⁶⁵Ni in the p3/2–f5/2–p1/2–g9/2 shell model with a surface delta force

⁶⁵Ni is modelled as nine neutrons outside an inert ⁵⁶Ni core, in the finite basis of the orbits 1p3/2, 0f5/2, 1p1/2 and 0g9/2 at ε = 0, 0.8, 1.1 and 3.5 MeV. They interact only through the surface delta force −4πA δ(Ω₁₂), with all radial integrals set to 1 and A = 0.4 MeV. Bound the ground-state energy E, the lowest of 36,998 levels.

After allowing for any numerical error, bounds are rounded outwards (lower ones down, upper ones up). Gaps come from the printed numbers, and each set of other percentages is rounded to sum to 100%, counting any unlisted rest.

Some diagonal elements of the interaction V, in MeV:
p3/2–p3/2, J = 0, 2: −0.80, −0.16
p3/2–f5/2, J = 1…4: 0, −0.14, 0, −0.46
p3/2–p1/2, J = 1, 2: 0, −0.32
f5/2–f5/2, J = 0, 2, 4: −1.20, −0.27, −0.11
f5/2–p1/2, J = 2, 3: −0.48, 0
p1/2–p1/2, J = 0: −0.40
Between J = 0 pairs in p3/2, f5/2, p1/2, g9/2, V ≈ [−0.80, −0.98, −0.57, −1.26; −0.98, −1.20, −0.69, −1.55; −0.57, −0.69, −0.40, −0.89; −1.26, −1.55, −0.89, −2.00].

Average over all determinants of (p3/2)⁴ (f5/2)⁵. Pair counts times means of the unrounded V are 6·(−0.267) for p3/2–p3/2, 20·(−0.200) for p3/2–f5/2 and 10·(−0.240) for f5/2–f5/2. With Σε = 4, this centroid, which E can't exceed, is about −4.00.

H is the sum over 36 pairs of V + (ε₁ + ε₂)/8, whose lowest eigenvalues are at least −3.954 (J = 0⁺), −1.553 (J = 2⁺), −0.574 (J = 4⁺) and −0.418 (J = 3⁻). So E ≥ 36·(−3.954) ≥ −142.35. By Sasaki's bound one pair state holds at most (9 − 1)/2 = 4 pairs, so filling the multiplets gives E ≥ 4·(−3.954) + 20·(−1.553) + 12·(−0.574) ≥ −53.77.

Minimizing ⟨H⟩ over two-body density matrices that obey necessary conditions gives a lower bound. Coupled to good angular momentum, the matrix has 65 entries. D, Q and G require ⟨O†O⟩ ≥ 0 for O = aa, a†a† and a†a, and T1 and T2 require ⟨O†O + OO†⟩ ≥ 0 for a†a†a† and a†a†a, in blocks labelled by the rank and parity of O. Where a row's optimum clearly violates a block not yet imposed, one is named.
conditions | blocks, largest size | E ≥ | gap | violated eigenvalue | time
D | 13, 6 | −142.34 | 5200% | G(1⁺): −3.5 | 30 ms
DQ | 26, 6 | −142.34 | 5200% | G(1⁺): −3.5 | 60 ms
DG | 29, 9 | −8.56 | 75% | Q(0⁺): −0.13 | 70 ms
DQG | 42, 9 | −8.54 | 74% | T2(5/2⁻): −0.065 | 90 ms
+T1 | 63, 16 | −8.52 | 73% | T2(7/2⁻): −0.030 | 0.2 s
+T2 | 88, 50 | −8.21 | 61% | – | 1 s
From above, Hartree–Fock (0.1 s) gives −4.32 and diagonalization in the better parity sector (18,521 states, 0.8 s) gives −6.61. So −8.21 ≤ E ≤ −6.61 MeV, with the lower bound from the +T2 row, whose own certificate isn't printed. Gaps to that upper bound are shares of 2.61 MeV, the trial state's gain below the centroid.

In the trial state, the DQG certificate's squares make up its gap of 1.93 MeV (G 91%, D 8%, Q 1%). Of its 16 G blocks, these matter most. Listed, from unrounded values, are the lowest eigenvalue at the DQ optimum, the MeV lost if the block is dropped, its squares' value in the trial state, and the main transitions in its leading square.
block | eigenvalue | loss | value | transitions
(1⁺) | −3.50 | 4.4 | 0.31 | 89% g9/2→g9/2, 7% p3/2→p3/2
(3⁺) | −3.50 | 0.96 | 0.36 | 88% g9/2→g9/2, 5% p3/2→p3/2
(3⁻) | −2.87 | 0.20 | 0.08 | 62% g9/2→p3/2, 28% g9/2→f5/2, 6% p3/2→g9/2
(2⁻) | −2.75 | 0.13 | 0.04 | 89% g9/2→f5/2, 11% f5/2→g9/2
(5⁻) | −2.87 | 0.10 | 0.17 | 40% g9/2→f5/2, 37% g9/2→p1/2, 12% g9/2→p3/2
(4⁻) | −2.87 | 0.033 | 0.15 | 46% g9/2→p3/2, 30% g9/2→p1/2, 14% g9/2→f5/2
(2⁺) | −3.34 | 0.023 | 0.60 | 34% p1/2→p3/2, 20% p1/2→f5/2, 14% f5/2→p3/2

The orbits' occupations (uncertified), and the number of pairs in the fullest J = 0 state, with I the total spin:
optimum | p3/2 | f5/2 | p1/2 | g9/2 | pairs | ⟨I²⟩
DQ | 2.00 | 2.74 | 0.88 | 3.38 | 36.00 | −810.3
DQG | 3.30 | 3.82 | 1.01 | 0.87 | 2.18 | 0.0
+T1 | 3.28 | 3.82 | 1.03 | 0.87 | 2.21 | 0.01
+T2 | 3.27 | 3.83 | 1.06 | 0.84 | 2.19 | 0.6
Hartree–Fock | 3.87 | 4.18 | 0.94 | 0 | 0.94 | 9.8
diagonalization | 3.45 | 3.91 | 0.99 | 0.65 | 1.83 | 0.8
The +T2 optimum is still no state, as an odd number of nucleons has ⟨I²⟩ ≥ 3/4.

With ⟨H⟩ ≤ −6.61 added, the last rung proves that the lowest state has, on average, 1.73 to 4.00 nucleons in p3/2, 2.11 to 5.51 in f5/2, 0.00 to 2.00 in p1/2 and 0.02 to 2.49 in g9/2.